P–H stretches of PH₂⁻ with 4 quanta

In PH₂⁻, take 2 P–H bonds that share their P atom, and no other motion. With Δrᵢ a bond's extension and Morse parameters a = 1.7 Å⁻¹, let xᵢ = aᵢΔrᵢ ∈ ℝ, pᵢ = −i∂/∂xᵢ and yᵢ = 1 − exp(−xᵢ). Masses, angles and B3LYP/def2-TZVPPD force constants, rounded, give in cm⁻¹

H = 49.9(p₁² + p₂²) − 0.11p₁p₂ + 25400(y₁² + y₂²) + 110y₁y₂.

With eigenvalues E₀ ≤ E₁ ≤ … counted by multiplicity, enclose the cluster E₁₀ to E₁₄, in which the bonds share 4 quanta. All claims are about this model, not about experiment.

Bounds, including derived ones and the highest Ritz value, are rounded outwards (lower ones down, upper ones up), and the fraction paid for each cross term is rounded up. Percentages come from the printed numbers.

Uncoupled, the Morse levels are 2251.631(v + ½) − 49.9(v + ½)². In products of those states the cluster's diagonal energies are 10235.7 for |40⟩, |04⟩; 10535.7 for |31⟩, |13⟩; 10635.8 for |22⟩. Moving one quantum gives elements such as ⟨40|H|31⟩ = 2.0 and ⟨31|H|22⟩ = 2.5; for harmonic bonds 1 and 2 with a single quantum it would be −0.055·22.56 + 55/22.56 = 1.2, where 22.56 is √(25400/49.9). The eigenvalues of this block are the usual local-mode estimate, and are not bounds.

To count levels, pay for each cross term out of its two squares (2|ab| ≤ a² + b²). That leaves 0.998 of the pᵢ² terms and 0.997 of the yᵢ² terms, so H is at least a sum of Morse oscillators with levels 2246.001(v + ½) − 49.8002(v + ½)². It gives E₁₀ ≥ 10209.1, which is 26.6 too low. But it has just 15 states with at most 4 quanta, and the lowest of the others, |05⟩, proves E₁₅ ≥ 11957.1.

That is 1321 above the highest Ritz value in those 15 products, 10635.89, so Temple's inequality, with that Ritz vector's variance, gives E₁₄ ≥ 10635.80. For the other levels it would divide by spacings inside the cluster. Lehmann's method needs only the outer gap: if (H − λ)(H − 11957.1) is negative on a j-dimensional space, then E_(15−j) > λ. The table gives the distance between Lehmann's and Ritz's bounds before rounding (but with their floating-point margins), for three levels and for the widest in the cluster, which is also given relative to the cluster's spread of 400.

quanta in the basis | functions | E₀ | E₁₀ | E₁₄ | widest | widest/spread | time
≤ 4 | 15 | 1.2×10⁻⁶ | 0.037 | 0.087 | 0.087 | 0.022% | 20 ms
≤ 6 | 28 | 1.1×10⁻⁷ | 0.0058 | 0.014 | 0.014 | 0.0035% | 20 ms
≤ 8 | 45 | 1.2×10⁻⁷ | 0.00022 | 0.00040 | 0.00041 | 0.00010% | 40 ms
≤ 10 | 66 | 1.6×10⁻⁷ | 1.3×10⁻⁵ | 1.5×10⁻⁵ | 1.8×10⁻⁵ | 4.5×10⁻⁶% | 40 ms

The best enclosures are 2226.73151 ≤ E₀ ≤ 2226.73152 and the following. The last column is the Ritz state's weight on products with all quanta in one bond, uncertified.

level | enclosure | block's eigenvalue | which is | weight
E₁₀ | [10235.6579, 10235.6580] | 10235.6754 | too high | 1.00
E₁₁ | [10235.6583, 10235.6585] | 10235.6758 | too high | 1.00
E₁₂ | [10535.5925, 10535.5926] | 10535.6096 | too high | 4×10⁻⁵
E₁₃ | [10535.7547, 10535.7548] | 10535.7709 | too high | 4×10⁻⁵
E₁₄ | [10635.8572, 10635.8573] | 10635.8735 | too high | 3×10⁻⁷

The same calculation encloses the lower clusters. The lowest 2 levels of a cluster span [2.2346, 2.2347] with 1 quantum, [0.052610, 0.052630] with 2, [0.004100, 0.004120] with 3 and [0.00030, 0.00060] with 4. So for these P–H bonds the span provably shrinks from 1 to 4 quanta.

Gaps and ratios use the printed bounds unless stated. Intermediate decimals and uncertified values are each rounded from full precision.